Magnetization steps of spins 1/2 on a polyhedron of 20 triangles and 4 quadrilaterals

All 16 sites have spin s = 1/2. H = Σ J Sᵢ·Sⱼ over 38 bonds:
J = 1 on the path 1–2–…–16, 1–9, 1–15, 1–16, 2–4, 2–5, 3–7, 3–8, 3–9, 4–6, 4–7, 5–13, 5–16, 6–12, 6–13, 7–11, 8–10, 8–11, 9–15, 10–14, 10–15, 12–14, 13–16, 14–16
Bound the lowest energy E(S) of each total spin. With M the total Sᶻ, which M are provably the ground state's in H − hM?

Bounds on E(S) are rounded outwards (lower ones down, upper ones up), and the largest ε is rounded up. Gaps, steps and percentages come from the printed numbers.

The polarized state has E(8) = 38×0.25 = 9.5. A magnon Σ uᵢS⁻ᵢ lowers this by ε if εuᵢ = Σⱼ J sⱼ(uᵢ − uⱼ). Here Σⱼ J sⱼ is 2 on {1,2,11,12} and 2.5 on {3…10,13,14,15,16}, which leads to ε(ε − 1)(ε − 2)(ε − 5/2)²(ε − 3)(ε − 7/2)²(ε⁴ − 10ε³ + (141/4)ε² − (101/2)ε + 47/2)² = 0. The largest ε is the top root of ε⁴ − 10ε³ + (141/4)ε² − (101/2)ε + 47/2, just under 3.6433 (2-fold). Magnons are bosons whose hard cores and SᶻSᶻ repulsion (J > 0) only raise the energy, so E(8 − k) ≥ 9.5 − 3.6433k, and ε is the saturation field.

For S = 4, split H − (39/11)M into solvable pieces and their symmetry images, whose minima add up to a lower bound. S(A) sums the spins on the sites A, and a ⊗ b → c gives the sizes of two spins and of their sum. M′ is a piece's own M:
  (3/11) S₁·S₂ − (3/11)M′ is least at 1/2 ⊗ 1/2 → 0: (3/11)×(−3/4) − (3/11)×0 = −9/44; likewise S₁₁·S₁₂
  (1/11) S₁·S₉ − (1/11)M′ is least at 1/2 ⊗ 1/2 → 0: (1/11)×(−3/4) − (1/11)×0 = −3/44; likewise S₁·S₁₆, S₂·S₃, S₂·S₅, S₆·S₁₂, S₇·S₁₁, S₁₀·S₁₁ and S₁₂·S₁₄
  (1/22) S₃·S(2,4) − (3/44)M′ is least at 1/2 ⊗ 1 → 1/2: (1/22)×(−1) − (3/44)×(1/2) = −7/88 [8 images]
  (1/22) S₃·S(7,9) is least at 1/2 ⊗ 1 → 1/2: (1/22)×(−1) = −1/22 [8 images]
  (1/4) S(1,9,15)² − (3/4)M′ is least at spin 1/2: (1/4)×(3/4) − (3/4)×(1/2) = −3/16 [8 images]
  (5/22) S(3,4,7)² − (15/22)M′ is least at spin 1/2: (5/22)×(3/4) − (15/22)×(1/2) = −15/88 [8 images]
  (3/11) S(3,8,9)² − (6/11)M′ is least at spin 1/2: (3/11)×(3/4) − (6/11)×(1/2) = −3/44; likewise S(4,6,7)², S(5,13,16)² and S(10,14,15)²
  (4/11) S(1,3)·S(2,9) − (8/11)M′ is least at 1 ⊗ 1 → 1: (4/11)×(−1) − (8/11)×1 = −12/11; likewise S(1,5)·S(2,16), S(6,11)·S(7,12) and S(10,12)·S(11,14)
Bonds in several pieces get their full J: 2×4/11 + 3/11 = 1 on 1–2; 1/2 + 4/11 + 1/11 + 1/22 = 1 on 1–9; 2×1/2 = 1 on 1–15; 1/2 + 5/11 + 1/22 = 1 on 3–4; 2×5/11 + 2×1/22 = 1 on 3–7; 6/11 + 5/11 = 1 on 3–8; 6/11 + 4/11 + 2×1/22 = 1 on 3–9 (and bonds equivalent by symmetry). The pieces' fields total 2×3/4 + 2×8/11 + 3/11 + 2×1/11 + 2×3/44 = 39/11 on 1, 2, 11, 12; 3/4 + 8/11 + 2×15/22 + 6/11 + 1/11 + 3/44 = 39/11 on 3, 5, 6, 7, 9, 10, 14, 16; 2×3/4 + 2×15/22 + 6/11 + 2×3/44 = 39/11 on 4, 8, 13, 15. Subtract the squares' s(s+1) terms, 243/22. The sum is −2×9/44 − 8×3/44 − 8×7/88 − 8×1/22 − 8×3/16 − 8×15/88 − 4×3/44 − 4×12/11 − 243/22 = −41/2, so at M = S, E(S) ≥ −41/2 + (39/11)S.

A moment bound minimizes ⟨H⟩ requiring only ⟨O†O⟩ ≥ 0 for spin polynomials O of a given degree, and that S² acts as S(S+1) in the moments used. From degree 2 it also uses two facts about a sector's lowest state: ⟨[H, Sᵢ·Sⱼ×Sₖ]⟩ = 0, and ⟨[O, [H, O]]⟩ ≥ 0 for O = Σ c Sᵢ·Sⱼ. At S = 4 the sizes are 21 (<0.1 s) and 757 (2 s) moments. Certified bounds on E(S), with the pieces retuned for each S:
S | multiplets | magnons ≥ | pieces ≥ | degree 1 ≥ | degree 2 ≥ | trial ≤
7 | 15 | 5.856 | 5.500 | −2.268 | 5.627 | 5.857
6 | 104 | 2.213 | 1.500 | −5.387 | 1.991 | 2.354
5 | 440 | −1.430 | −2.500 | −8.039 | −1.181 | −0.651
4 | 1260 | −5.074 | −6.319 | −10.223 | −3.794 | −3.378
3 | 2548 | −8.717 | −9.500 | −11.938 | −5.874 | −5.313
2 | 3640 | −12.360 | −11.167 | −13.183 | −7.414 | −6.978
1 | 3432 | −16.004 | −11.167 | −13.953 | −8.374 | −7.884
0 | 1430 | −19.647 | −11.167 | −14.188 | −8.752 | −8.428

Relative to the spectrum's width, about 9.5 + 8.428 = 17.928, the worst gaps to the trial energies are 63% for magnons (at S = 0), 23% for pieces (at S = 2), 45% for degree 1 (at S = 7) and 3.1% for degree 2 (at S = 3).

M = S is lowest wherever its trial energy − hS is below the lower bound − hS′ of every other spin S′. That proves these steps below saturation:
  M = 0 between h = 0 and −8.374 + 8.428 = 0.054
This, at M = 0, spans 1.5% of the saturation field. The table leaves M = 1, 2, 3, 4, 5, 6 and 7 undecided.